Building Bazley's bound for ¹Σ⁺, ³Σ⁺ and ³Π in BeHeH⁵⁺ (line with spacings R and 2R, R = 1 bohr)

Two electrons move in the continuum around fixed nuclei: Be, H and He lie on a line in that order, with spacings R and 2R, where R = 1. In atomic units Ĥ = h₁ + h₂ + 1/r₁₂, with h = −∇²/2 − 4/r_Be − 1/r_H − 2/r_He. Energies omit the nuclear repulsion, 4/1 + 2/2 + 8/3 ≈ 7.667. The point group is C∞v, of whose rotations about the z axis only multiples of 45° are used to sort the states. In each of the sectors ¹Σ⁺ (totally symmetric), ³Σ⁺ and ³Π (transforming like x), the levels are E₀ ≤ E₁ ≤ …, with each multiplet counted once. Which configurations carry the lower bound on E₀?

Bounds are rounded outwards (lower ones down, upper ones up). Gaps and percentages come from the printed numbers.

The states of h below −1.55 are counted by the eigenvalues above 1 of its Birman–Schwinger kernel. Expanding that in 1518 Sturmians, with a bound on the rest, shows that eigenvalue number 19 is at most 0.955, so there are only 18: 8×σ + 4×π + δ. Gaussian orbitals |i⟩ approximate those, and 7×σ + 3×π + δ more, marked °, allow for correlation. Bounds on their residuals prove h ≥ Σ eᵢ|i⟩⟨i| − 1.55(1 − P), where P projects on all 33. These are the main ones used below, with their radius about the centre of charge, their mean inverse distance from each kind of centre (which shows where they sit) and their e:

orbital | √⟨r²⟩ | ⟨1/r_Be⟩ | ⟨1/r_H⟩ | ⟨1/r_He⟩ | e
1σ | 1.07 | 3.99 | 1.03 | 0.34 | −9.682
2σ | 1.07 | 1.02 | 1.58 | 0.61 | −4.368
3σ | 1.98 | 0.48 | 0.68 | 1.85 | −3.792
1π | 1.46 | 1.06 | 0.83 | 0.35 | −3.441
4σ | 2.0 | 1.06 | 0.60 | 0.29 | −3.111
2π | 2.0 | 0.53 | 0.60 | 0.54 | −2.313
6σ | 2.4 | 0.55 | 0.66 | 0.41 | −2.113
3π | 2.9 | 0.52 | 0.49 | 0.29 | −1.806
4π | 2.7 | 0.45 | 0.44 | 0.52 | −1.672
8σ | 3.5 | 0.50 | 0.35 | 0.26 | −1.618
5π° | 2.5 | 0.85 | 0.58 | 0.30 | −0.897
10σ° | 2.4 | 0.83 | 1.18 | 0.62 | −0.866
11σ° | 2.3 | 0.90 | 1.36 | 0.43 | −0.513
7π° | 1.4 | 2.41 | 0.97 | 0.34 | 2.314
14σ° | 1.2 | 2.28 | 1.86 | 0.43 | 2.866
15σ° | 1.3 | 5.83 | 0.95 | 0.33 | 5.679

Without repulsion a configuration has its bare energy, the sum of its e. A state with an electron outside P is only known to lie above −9.682 − 1.55 = −11.232, a ceiling on every bound from these orbitals. Bazley's projection restores part of the repulsion: by Cauchy–Schwarz, 1/r₁₂ is at least the operator that is (Q r₁₂ Q)⁻¹ on a set Q of configurations and 0 elsewhere, so that replacement lowers every level. A bound is set either by an eigenvalue of the matrix inside Q or by something left outside. Q starts from the lowest configuration. Each later step adds the lowest one outside if that holds the bound down, and otherwise the one that gains most at that step. The first few give a certificate: with their bare energies D on a diagonal and a rounded matrix M ≥ Q r₁₂ Q, completing squares in D + M⁻¹ − x leaves as many negative ones as there are eigenvalues below x. That is done with the exact M⁻¹ and shown rounded, without terms under 0.0005, and rounding M and x can leave it a little below the table's row for the same configurations. The conclusions use each table's last row, and not these short certificates.

¹Σ⁺ has 15·16/2 (σ⊗σ) + 7·8/2 (π⊗π) + 2·3/2 (δ⊗δ) = 151 configurations. From above, 128 correlated Gaussians give −17.0276, which leaves 2.3364 to recover from bare (1σ)².

added to Q | its bare energy | bound set by | E₀ ≥ | recovered
(1σ)² | −9.682 − 9.682 = −19.364 | Q's matrix | −17.543 | 77.9%
1σ 4σ | −9.682 − 3.111 = −12.793 | Q's matrix | −17.505 | 79.6%
1σ 15σ° | −9.682 + 5.679 = −4.003 | Q's matrix | −17.461 | 81.5%
1σ 2σ | −9.682 − 4.368 = −14.050 | Q's matrix | −17.439 | 82.4%
1σ 10σ° | −9.682 − 0.866 = −10.548 | Q's matrix | −17.417 | 83.3%
1σ 8σ | −9.682 − 1.618 = −11.300 | Q's matrix | −17.395 | 84.3%
1σ 6σ | −9.682 − 2.113 = −11.795 | Q's matrix | −17.375 | 85.1%
all 151 |  | Q's matrix | −17.189 | 93.1%

For the first three, with x = −17.465:

rows of M | rows of M⁻¹, to four decimals | diagonal of D + M⁻¹ − x
0.550  −0.133  −0.087 | 1.9128  0.2061  0.2830 | 0.0138
−0.133  1.376  −0.103 | 0.2061  0.7575  0.1447 | 5.4295
−0.087  −0.103  0.663 | 0.2830  0.1447  1.5679 | 15.0299

The quadratic form is about 15.030(v₃ + 0.019v₁ + 0.010v₂)² + 5.428(v₂ + 0.037v₁)² + 0.0008v₁². Outside Q nothing is below 1σ 2σ at −14.050, so E₀ ≥ −17.465, against the table's −17.461.

³Σ⁺ has 15·14/2 (σ⊗σ) + 7·6/2 (π⊗π) + 2·1/2 (δ⊗δ) = 127 configurations. From above, 256 correlated Gaussians give −13.3428, which leaves 0.7072 to recover from bare 1σ 2σ.

added to Q | its bare energy | bound set by | E₀ ≥ | recovered
1σ 2σ | −9.682 − 4.368 = −14.050 | 1σ 3σ | −13.474 | 81.4%
1σ 3σ | −9.682 − 3.792 = −13.474 | Q's matrix | −13.376 | 95.3%
1σ 6σ | −9.682 − 2.113 = −11.795 | Q's matrix | −13.372 | 95.9%
2σ 4σ | −4.368 − 3.111 = −7.479 | Q's matrix | −13.370 | 96.2%
1σ 10σ° | −9.682 − 0.866 = −10.548 | Q's matrix | −13.368 | 96.4%
2σ 14σ° | −4.368 + 2.866 = −1.502 | Q's matrix | −13.366 | 96.7%
1σ 11σ° | −9.682 − 0.513 = −10.195 | Q's matrix | −13.365 | 96.9%
all 127 |  | Q's matrix | −13.348 | 99.3%

For the first three, with x = −13.373:

rows of M | rows of M⁻¹, to four decimals | diagonal of D + M⁻¹ − x
1.443  −0.541  −0.174 | 0.7563  0.1501  0.0582 | 0.0793
−0.541  2.744  −0.046 | 0.1501  0.3943  0.0186 | 0.2933
−0.174  −0.046  2.381 | 0.0582  0.0186  0.4246 | 2.0026

The quadratic form is about 2.003(v₃ + 0.029v₁ + 0.009v₂)² + 0.293(v₂ + 0.510v₁)² + 0.0013v₁². Outside Q nothing is below 1σ 4σ at −12.793, so E₀ ≥ −13.373, against the table's −13.372.

³Π has 15·7 (σ⊗π) + 7·2 (π⊗δ) = 119 configurations. From above, 256 correlated Gaussians give −12.2342, which leaves 0.8888 to recover from bare 1σ 1π.

added to Q | its bare energy | bound set by | E₀ ≥ | recovered
1σ 1π | −9.682 − 3.441 = −13.123 | Q's matrix | −12.330 | 89.2%
1σ 3π | −9.682 − 1.806 = −11.488 | Q's matrix | −12.319 | 90.5%
1σ 5π° | −9.682 − 0.897 = −10.579 | Q's matrix | −12.305 | 92.0%
1σ 2π | −9.682 − 2.313 = −11.995 | Q's matrix | −12.298 | 92.8%
1σ 4π | −9.682 − 1.672 = −11.354 | Q's matrix | −12.289 | 93.8%
1σ 7π° | −9.682 + 2.314 = −7.368 | Q's matrix | −12.283 | 94.5%
1π 4σ | −3.441 − 3.111 = −6.552 | Q's matrix | −12.278 | 95.1%
all 119 |  | Q's matrix | −12.245 | 98.8%

For the first three, with x = −12.306:

rows of M | rows of M⁻¹, to four decimals | diagonal of D + M⁻¹ − x
1.261  −0.260  −0.189 | 0.8316  0.1100  0.1064 | 0.0146
−0.260  2.485  −0.536 | 0.1100  0.4412  0.1266 | 1.2592
−0.189  −0.536  2.032 | 0.1064  0.1266  0.5354 | 2.2624

The quadratic form is about 2.262(v₃ + 0.047v₁ + 0.056v₂)² + 1.252(v₂ + 0.083v₁)² + 0.0010v₁². Outside Q nothing is below 1σ 2π at −11.995, so E₀ ≥ −12.306, against the table's −12.305.

Taking out of the full Q every configuration with an orbital of one symmetry lowers the bounds by:

orbitals | ¹Σ⁺ | ³Σ⁺ | ³Π
σ | 2.175 (to bare (1σ)²) | 0.702 (to bare 1σ 2σ) | 0.878 (to bare 1σ 1π)
π | 0.063 | 0.003 | 0.878 (to bare 1σ 1π)
δ | 0.001 | under 0.001 | 0.008

The full bounds took 30 s. In the vector that attains each (uncertified), the slack comes from the projected repulsion and from replacing h by e. Those two parts reach from the unrounded bound up to that vector's own true energy, and so need not add up to the gap to the Gaussians' upper bound. That gap is also given relative to the ionization energy (the ion's ground energy, from a separate trial function, less this level's upper bound: −9.681 + 17.027 = 7.346 for ¹Σ⁺, −9.681 + 13.342 = 3.661 for ³Σ⁺, −9.681 + 12.234 = 2.553 for ³Π).

sector | leading weights | true − projected repulsion | ⟨h₁ + h₂⟩ − bare | gap
¹Σ⁺ | (1σ)² 0.988, 1σ 4σ 0.0037, 1σ 2σ 0.0036 | 2.2499 − 2.0806 = 0.1693 | 0.0072 | 0.1614 (2.2%)
³Σ⁺ | 1σ 2σ 0.718, 1σ 3σ 0.279, 1σ 6σ 0.00072 | 0.5381 − 0.5356 = 0.0025 | 0.0030 | 0.0052 (0.14%)
³Π | 1σ 1π 0.956, 1σ 2π 0.025, 1σ 3π 0.0099 | 0.8192 − 0.8117 = 0.0075 | 0.0052 | 0.0108 (0.42%)